The mixture A₅B₂ in a three-dimensional trap, with Gaussian forces

Five bosons A of mass 3 and two bosons B of mass 1 move in ℝ³, each with p²/2m + ½mx² (ħ = ω = 1). A pair at distance r has V = −0.5 exp(−r²/4) for AA, V = 0.5 exp(−r²/4) for AB and V = 0.5 exp(−r²/4) for BB. E is the ground-state energy.

Bounds, including those on the pairs' levels, are rounded outwards (lower ones down, upper ones up). The gap and percentages come from the printed numbers.

The total mass is 15 + 2 = 17. Post's identity makes H − 3/2 a sum of pair terms ½wp² + ½kr² + V, with k = mm′/17 and w = (m + m′)²/(17mm′). Bazley's projection certifies their levels.
pair | number | k | w | √(wk) | first order | level ≥
AA | 10 | 9/17 | 4/17 | 0.3529 | 0.5294 − 0.3968 | 0.1263
AB | 10 | 3/17 | 16/51 | 0.23529 | 0.3529 + 0.3248 | 0.6519
BB | 1 | 1/17 | 4/17 | 0.11765 | 0.1765 + 0.2722 | 0.3836
So E ≥ 1.5 + 10 × 0.1263 + 10 × 0.6519 + 0.3836 = 9.6656.

The internal kinetic energy of A₅ and B₂ can be reshared, since any normalized mix of pᵢ − P/N, pⱼ − P′/N′ and two species' relative momentum is conjugate to r, with P and P′ their total momenta. A share s from N bosons of total mass M gives like pairs w = 4s/M, and n unlike pairs √w = Σ√(s(N − 1)²/Mn) + √((M + M′)²/17MM′n). A gives 0.957 (was 15/17) to AA and 0.043 (was 2/17) to AB; B gives 0.919 (was 15/17) to AB and 0.081 (was 2/17) to BB (0.36 s to optimize).
pair | w, rounded down | √(wk) | first order | level ≥
AA | 0.957 × 4/15 ≥ 0.25520 | 0.3676 | 0.5514 − 0.3933 | 0.1517
AB | [√(0.043 × 8/75) + √(0.919 × 1/20) + √(17/300)]² ≥ 0.27053 | 0.218496 | 0.3277 + 0.3337 | 0.6348
BB | 0.081 × 2 ≥ 0.16200 | 0.09762 | 0.1464 + 0.2971 | 0.3668
Now E ≥ 1.5 + 10 × 0.1517 + 10 × 0.6348 + 0.3668 = 9.7318.

From above take exp(−½Σar²), with a = 0.62 for AA, 0.12 for AB and 0.019 for BB. A pair has ⟨r²⟩ = (3/2)R and ⟨exp(−r²/4)⟩ = (1 + R/4)^(−3/2), where R is its resistance in a network of conductances a. Modes within A have stiffness 5 × 0.62 + 2 × 0.12 = 3.34 and within B have stiffness 5 × 0.12 + 2 × 0.019 = 0.638. Energies are rounded up.
pair | R | (3/4)a(1/m + 1/m′) | (3/4)kR | ⟨V⟩ | all such pairs
AA | 2/3.34 ≈ 0.5988 | 0.31000 | 0.23776 | −0.40559 | 1.42170
AB | (4/5)/3.34 + (1/2)/0.638 + 1/1.200 ≈ 1.8566 | 0.12000 | 0.24573 | 0.28223 | 6.47960
BB | 2/0.638 ≈ 3.1348 | 0.02850 | 0.13830 | 0.20989 | 0.37669
With the centre of mass, E ≤ 9.7780.

So 9.7318 ≤ E ≤ 9.7780. The gap 0.0462 is 0.65% of the trial state's Σ|⟨V⟩| = 7.09, and resharing closed 59% of Post's. Gaussians of the unrounded widths overshoot the reshared levels by totals of 0.0011 for AA, 0.0245 for AB and 0.0201 for BB, leaving 0.0005 for the trial state's extra kinetic energy and rounding. Attraction wins, as E is below the free 10.5.

Changing only AB gives:
V for AB | A's share to AB | Post | reshared | upper
−0.5 exp(−r²/4) | 0.151 | 3.241 | 3.290 | 3.360
0.25 exp(−r²/4) | 0.064 | 8.239 | 8.277 | 8.314
exp(−r²/4) | 0.025 | 12.008 | 12.126 | 12.357